Rotating before bounding: a cluster–Ising model on a triangle with a tail

Each site has a spin ½ with Pauli matrices X, Y, Z, and a string is a product of these. Enclose the lowest eigenvalue E₀ of
  (a) H = −X₁Z₂Z₃ − Z₁X₂Z₃ − Z₁Z₂X₃Z₄ − Z₃X₄ − Z₁Z₂ + 3Z₁Z₃ + 3Z₂Z₃ − 2Z₃Z₄
  (b) H = −2X₁Z₂Z₃ − 2Z₁X₂Z₃ − 4Z₁Z₂X₃Z₄ − 4Z₃X₄ + Z₁Z₂ + 3Z₁Z₃ + 3Z₂Z₃ − Z₃Z₄
  (c) H = −X₁Z₂Z₃ − Z₁X₂Z₃ − 2Z₁Z₂X₃Z₄ − Z₃X₄ + Z₁Z₂ + Z₁Z₃ + Z₂Z₃ + 3Z₃Z₄

Bounds, including intermediate ones, are rounded outwards (lower ones down, upper ones up). Percentages come from the rounded numbers as printed.

(a) A sum Σ aP of mutually anticommuting strings squares to Σ a², so it is at least −√(Σ a²). Splitting the terms into such groups,
  −Z₁Z₂ − Z₁X₂Z₃ ≥ −√(1 + 1) = −√2
  3Z₁Z₃ − X₁Z₂Z₃ ≥ −√(9 + 1) = −√10
  3Z₂Z₃ − Z₁Z₂X₃Z₄ ≥ −√(9 + 1) = −√10
  −Z₃X₄ − 2Z₃Z₄ ≥ −√(1 + 4) = −√5
and E₀ ≥ −√2 − √5 − 2√10 ≥ −9.9749.

A unitary U = exp(iθG/2) keeps the spectrum but changes this bound, so G and θ can be chosen to improve it. A string P that anticommutes with G becomes U†PU = cP + i·sPG, where c = cos θ and s = sin θ. G = Y₁Z₂ with c = 0.96, s = 0.28 sends
  −X₁Z₂Z₃ → −0.96X₁Z₂Z₃ + 0.28Z₁Z₃, −Z₁Z₂X₃Z₄ → −0.96Z₁Z₂X₃Z₄ − 0.28X₁X₃Z₄, −Z₁Z₂ → −0.96Z₁Z₂ − 0.28X₁, 3Z₁Z₃ → 2.88Z₁Z₃ + 0.84X₁Z₂Z₃
and gives H′ = −0.12X₁Z₂Z₃ + 3.16Z₁Z₃ − Z₁X₂Z₃ − 0.96Z₁Z₂X₃Z₄ − 0.28X₁X₃Z₄ − Z₃X₄ − 0.96Z₁Z₂ − 0.28X₁ + 3Z₂Z₃ − 2Z₃Z₄.

Grouping again,
  −0.28X₁ + 3.16Z₁Z₃ − 0.96Z₁Z₂X₃Z₄ ≥ −3.315
  −0.96Z₁Z₂ − 0.12X₁Z₂Z₃ − 0.28X₁X₃Z₄ ≥ −1.008
  −Z₁X₂Z₃ + 3Z₂Z₃ ≥ −3.163
  −Z₃X₄ − 2Z₃Z₄ ≥ −2.237
so E₀ ≥ −9.723.

For an upper bound, use the original H and take these blocks side by side (unnormalized, with Z = 1 on ↑):
  7|↑↑↓⟩ − |↑↓↓⟩ − |↓↑↓⟩ on sites 1, 2 and 3, with ⟨Z₃⟩ = −1, ⟨Z₁Z₂⟩ = 47/51, ⟨Z₁Z₃⟩ = ⟨Z₂Z₃⟩ = −49/51, ⟨X₁Z₂Z₃⟩ = ⟨Z₁X₂Z₃⟩ = 14/51, ⟨Z₁Z₂X₃⟩ = 0
  |↑⟩ − 4|↓⟩ on site 4, with ⟨X₄⟩ = −8/17, ⟨Z₄⟩ = −15/17
A term's mean is the product of its parts' means in the blocks. This gives ⟨H⟩ = −14/51 − 14/51 − (−1)·(−8/17) − 47/51 + 3·(−49/51) + 3·(−49/51) − 2·(−1)·(−15/17) = −161/17 ≤ −9.4705.

Hence −9.723 ≤ E₀ ≤ −9.4705, a gap of 2.7% of the trial energy's depth below the spectrum's mean (at 0). Numerically (uncertified) E₀ ≈ −9.5826, so the lower bound has 56% of the slack.

(b) Grouping the terms,
  Z₁Z₂ − 2Z₁X₂Z₃ ≥ −√(1 + 4) = −√5
  3Z₁Z₃ − 2X₁Z₂Z₃ ≥ −√(9 + 4) = −√13
  3Z₂Z₃ − 4Z₁Z₂X₃Z₄ ≥ −√(9 + 16) = −5
  −4Z₃X₄ − Z₃Z₄ ≥ −√(16 + 1) = −√17
and E₀ ≥ −5 − √5 − √13 − √17 ≥ −14.9648.

G = Z₁Y₃Z₄ with c = 0.6, s = 0.8 sends
  −2Z₁X₂Z₃ → −1.2Z₁X₂Z₃ − 1.6X₂X₃Z₄, −4Z₁Z₂X₃Z₄ → −2.4Z₁Z₂X₃Z₄ + 3.2Z₂Z₃, 3Z₁Z₃ → 1.8Z₁Z₃ + 2.4X₃Z₄, 3Z₂Z₃ → 1.8Z₂Z₃ + 2.4Z₁Z₂X₃Z₄, −Z₃Z₄ → −0.6Z₃Z₄ − 0.8Z₁X₃
and gives H′ = −2X₁Z₂Z₃ − 1.2Z₁X₂Z₃ − 1.6X₂X₃Z₄ + 5Z₂Z₃ − 4Z₃X₄ + Z₁Z₂ + 1.8Z₁Z₃ + 2.4X₃Z₄ − 0.6Z₃Z₄ − 0.8Z₁X₃.

Grouping again,
  Z₁Z₂ − 1.6X₂X₃Z₄ ≥ −1.887
  −0.8Z₁X₃ − 4Z₃X₄ − 0.6Z₃Z₄ ≥ −4.124
  1.8Z₁Z₃ − 2X₁Z₂Z₃ ≥ −2.691
  −1.2Z₁X₂Z₃ + 5Z₂Z₃ + 2.4X₃Z₄ ≥ −5.675
so E₀ ≥ −14.377.

For an upper bound, use the original H and start from the state with Z₁X₂Z₃ = X₁Z₂Z₃ = Z₃X₄ = Z₁Z₂X₃Z₄ = 1. Apply U in turn for
  G = Z₁Y₂, c₁ = 15/17, s₁ = −8/17
  G = Y₁Z₂, c₂ = 12/13, s₂ = −5/13
Only products of the fixed strings have nonzero means in the starting state, so ⟨X₁Z₂Z₃⟩ = c₂ = 12/13, ⟨Z₁X₂Z₃⟩ = c₁ = 15/17, ⟨Z₁Z₂X₃Z₄⟩ = c₁c₂ = 180/221, ⟨Z₃X₄⟩ = 1, ⟨Z₁Z₂⟩ = s₁s₂ = 40/221, ⟨Z₁Z₃⟩ = s₂ = −5/13, ⟨Z₂Z₃⟩ = s₁ = −8/17, ⟨Z₃Z₄⟩ = 0. This gives ⟨H⟩ = −2·(12/13) − 2·(15/17) − 4·(180/221) − 4 + 40/221 + 3·(−5/13) + 3·(−8/17) = −2929/221 ≤ −13.2533.

Hence −14.377 ≤ E₀ ≤ −13.2533, a gap of 8.5% of the trial energy's depth below the spectrum's mean (at 0). Numerically E₀ ≈ −13.3442, so the lower bound has 92% of the slack.

(c) Grouping the terms,
  Z₁Z₂ − X₁Z₂Z₃ ≥ −√(1 + 1) = −√2
  Z₁Z₃ − 2Z₁Z₂X₃Z₄ ≥ −√(1 + 4) = −√5
  −Z₁X₂Z₃ + Z₂Z₃ ≥ −√(1 + 1) = −√2
  −Z₃X₄ + 3Z₃Z₄ ≥ −√(1 + 9) = −√10
and E₀ ≥ −2√2 − √5 − √10 ≥ −8.2268.

G = Z₁Z₂Y₃ with c = 0.6, s = −0.8 sends
  −2Z₁Z₂X₃Z₄ → −1.2Z₁Z₂X₃Z₄ − 1.6Z₃Z₄, −Z₃X₄ → −0.6Z₃X₄ + 0.8Z₁Z₂X₃X₄, Z₁Z₃ → 0.6Z₁Z₃ − 0.8Z₂X₃, Z₂Z₃ → 0.6Z₂Z₃ − 0.8Z₁X₃, 3Z₃Z₄ → 1.8Z₃Z₄ − 2.4Z₁Z₂X₃Z₄
and gives H′ = −X₁Z₂Z₃ − Z₁X₂Z₃ − 3.6Z₁Z₂X₃Z₄ + 0.2Z₃Z₄ − 0.6Z₃X₄ + 0.8Z₁Z₂X₃X₄ + Z₁Z₂ + 0.6Z₁Z₃ − 0.8Z₂X₃ + 0.6Z₂Z₃ − 0.8Z₁X₃.

Grouping again,
  Z₁Z₂ − Z₁X₂Z₃ ≥ −1.415
  −0.8Z₁X₃ − 0.6Z₃X₄ + 0.2Z₃Z₄ ≥ −1.02
  −0.8Z₂X₃ + 0.6Z₁Z₃ − X₁Z₂Z₃ ≥ −1.415
  0.6Z₂Z₃ + 0.8Z₁Z₂X₃X₄ − 3.6Z₁Z₂X₃Z₄ ≥ −3.737
so E₀ ≥ −7.587.

For an upper bound, use the original H and start from the state with Z₁X₂Z₃ = X₁Z₂Z₃ = Z₃X₄ = Z₁Z₂X₃Z₄ = 1. Apply U in turn for
  G = Y₄, c₁ = 21/29, s₁ = −20/29
  G = Y₂Z₃, c₂ = 15/17, s₂ = −8/17
  G = Y₁Z₂, c₃ = 24/25, s₃ = −7/25
Then ⟨X₁Z₂Z₃⟩ = c₂c₃ = 72/85, ⟨Z₁X₂Z₃⟩ = c₂ = 15/17, ⟨Z₁Z₂X₃Z₄⟩ = c₁c₃ = 504/725, ⟨Z₃X₄⟩ = c₁ = 21/29, ⟨Z₁Z₂⟩ = s₂c₃ = −192/425, ⟨Z₁Z₃⟩ = c₂s₃ = −21/85, ⟨Z₂Z₃⟩ = 0, ⟨Z₃Z₄⟩ = s₁ = −20/29. This gives ⟨H⟩ = −72/85 − 15/17 − 2·(504/725) − 21/29 − 192/425 − 21/85 + 3·(−20/29) ≤ −6.6116.

Hence −7.587 ≤ E₀ ≤ −6.6116, a gap of 15% of the trial energy's depth below the spectrum's mean (at 0). Numerically E₀ ≈ −6.7105, so the lower bound has 90% of the slack.